Heat-bath dynamics of the paths of a 3-state Markov chain

A doubly infinite sequence of the letters a, b, c is a stationary Markov chain, whose transition matrix is [[2,3,1], [4,1,1], [2,2,2]]/6. At rate 1 each site is redrawn given all the others. Bound the generator's gap Δ in equilibrium.

All bounds are rounded outwards (lower ones down, upper ones up). The percentage width comes from the printed bounds, as does the percentage after “at least”, which is rounded down.

Minus the generator is H = Σhᵢ, with projectors hᵢ = 1 − (conditional average over site i). In each context, with a dot for that site, the odds of a:b:c are
2:6:1 in a·a
6:3:2 in a·b
2:3:2 in a·c
4:2:1 in b·a
12:1:2 in b·b
4:1:2 in b·c
1:2:1 in c·a
3:1:2 in c·b
1:1:2 in c·c

Path coupling gives Δ ≥ κ if a one-site difference between two copies always heals faster, by κ, than it spreads. The difference heals at rate 1, and spreads at the total variation by which it shifts a neighbour's law. When the site beyond is a, b, c, that is:
difference | left | right | worst total
a/b | 13/33, 8/35, 1/3 | 8/21, 14/55, 2/7 | 179/231
a/c | 5/21, 1/7, 1/4 | 1/6, 5/33, 3/14 | 13/28
b/c | 20/77, 8/35, 1/4 | 9/28, 3/10, 9/28 | 179/308
So κ = 1 − 179/231 = 52/231.

H² is H plus anticommutators, and only nearby ones can be negative. They obey {hᵢ,hⱼ} ≥ −c(hᵢ + hⱼ), with c the largest canonical correlation below 1 between the two sites, given the rest. The leading cases, one for each nonzero value:
context | joint weights | c²
a··a | [[4,12,2], [12,6,3], [2,4,2]] | 174636x² − 27065x + 432 = 0, x = 0.137
a··b | [[12,6,4], [36,3,6], [6,2,4]] | 76230x² − 8513x + 144 = 0, x = 0.0909
a··c | [[4,6,4], [12,3,6], [2,2,4]] | 135828x² − 18655x + 432 = 0, x = 0.108
b··a | [[8,24,4], [4,2,1], [2,4,2]] | 20580x² − 2065x + 32 = 0, x = 0.0812
b··b | [[24,12,8], [12,1,2], [6,2,4]] | 80850x² − 6041x + 96 = 0, x = 0.0518
b··c | [[8,12,8], [4,1,2], [2,2,4]] | 48020x² − 4557x + 96 = 0, x = 0.0633
c··a | [[2,6,1], [4,2,1], [2,4,2]] | 336x² − 47x + 1 = 0, x = (47 + √865)/672
c··b | [[6,3,2], [12,1,2], [6,2,4]] | 1320x² − 145x + 3 = 0, x = 0.0822
c··c | [[2,3,2], [4,1,2], [2,2,4]] | 784x² − 105x + 3 = 0, x = (15 + √33)/224
So c ≤ 0.371: H² ≥ (1 − 2c)H gives Δ ≥ 0.258.

The transfer matrix on a, b, c is [[2,3,1], [4,1,1], [2,2,2]]/6. From (3x + 1)(6x − 1)(x − 1) = 0 its top eigenvalue is 1, with left vector (9, 7, 4) and right (1, 1, 1). So P(aa) = 3/20, P(ab) = 9/40, P(ac) = 3/40, P(ba) = 7/30, P(bb) = 7/120, P(bc) = 7/120, P(ca) = 1/15, P(cb) = 1/15, P(cc) = 1/15.

Upper bounds. A test function Σₓe^(ikx)uₓ gives Δ ≤ f/S, its Dirichlet form over its variance, per site. Below, [w] is 1 where the string w occurs and 0 elsewhere. For u = [a] − [b] at k = π, f sums probability × rate × |change|² over one direction of each move that contributes: a(b→a)a 3/20 × 2/9 × 4; a(b→a)b 3/80 × 6/11 × 4; a(b→a)c 3/80 × 2/7 × 4; a(c→a)a 1/40 × 2/9 × 1; a(c→a)b 1/40 × 6/11 × 1; a(c→a)c 1/40 × 2/7 × 1; a(c→b)a 1/40 × 2/3 × 1; a(c→b)b 1/40 × 3/11 × 1; a(c→b)c 1/40 × 3/7 × 1; b(b→a)a 7/180 × 4/7 × 4; b(b→a)b 7/720 × 4/5 × 4; b(b→a)c 7/720 × 4/7 × 4; b(c→a)a 7/360 × 4/7 × 1; b(c→a)b 7/360 × 4/5 × 1; b(c→a)c 7/360 × 4/7 × 1; b(c→b)a 7/360 × 2/7 × 1; b(c→b)b 7/360 × 1/15 × 1; b(c→b)c 7/360 × 1/7 × 1; c(b→a)a 2/45 × 1/4 × 4; c(b→a)b 1/90 × 1/2 × 4; c(b→a)c 1/90 × 1/4 × 4; c(c→a)a 1/45 × 1/4 × 1; c(c→a)b 1/45 × 1/2 × 1; c(c→a)c 1/45 × 1/4 × 1; c(c→b)a 1/45 × 1/2 × 1; c(c→b)b 1/45 × 1/6 × 1; c(c→b)c 1/45 × 1/4 × 1. S is the Fourier sum of the covariances at all distances. The best few distinct bounds from each length of string, with k the best multiple of π/2 or π/3 for each u:
u | mean | covariance at distance 0, 1, … | k | S | f | Δ ≤
[a] | 9/20 | 99/400, −21/400, 9/400 | π | 117/280 | 0.206 | 0.493
[b] | 7/20 | 91/400, −77/1200, 7/300 | π | 17/40 | 0.184 | 0.433
[c] | 1/5 | 4/25, 2/75, 1/225 | 0 | 28/125 | 0.15053 | 0.673
[a] − [b] | 1/10 | 79/100, −13/50, 157/1800 | π | 11/7 | 0.6285 | 0.400
[ab] | 9/40 | 279/1600, −81/1600, 39/1600 | π | 387/1120 | 0.2137 | 0.619
[ba] | 7/30 | 161/900, −49/900, 7/300 | π | 16/45 | 49/225 | 49/80
[aba] | 3/20 | 51/400, −9/400, 11/400 | π | 69/280 | 0.1665 | 0.676
[bab] | 7/60 | 371/3600, −49/3600, 91/3600 | π | 73/360 | 1117/7425 | 0.742
Optimizing u on 2, 3, 4, 5 sites (6, 18, 54, 162 parameters, 0.1 s) gives Δ ≤ 0.3962, 0.3952, 0.3952, 0.3952 at k = π.

Lower bounds. Let εₘ be the least nonzero level of m consecutive terms with the worst fixed boundary. Terms more than 1 apart commute, so their products are ≥ 0, and ‖h‖ ≤ 1. Squaring the block and adding its translates, as Knabe did, then gives Δ ≥ (mεₘ − 1)/(m − 1). Gosset and Mozgunov's weights j(m + 1 − j) on the terms give (35/32)(ε₅ − 1/7) at m = 5. A semidefinite program also finds a γ for which H² − γH splits into positive m-term pieces and positive distant products, so Δ ≥ γ.
m | largest matrix | εₘ ≥ | that boundary | Knabe | Gosset–Mozgunov | unknowns in the program | γ | seconds
2 | 9 | 0.6299 | a…a | 0.2598 | 0.2598 | 27 | 0.382 | 0.04
3 | 27 | 0.5389 | a…a | 0.308 | 0.331 | 324 | 0.3934 | 0.1
4 | 81 | 0.4905 | a…a | 0.320 | 0.345 | – | not run | 0.03
5 | 243 | 0.4636 | a…a | 0.3295 | 0.350 | – | not run | 0.2

So 0.3934 ≤ Δ ≤ 0.3952, a width of 0.46% of the upper bound. The level ε₅ exceeds Δ by at least 17%.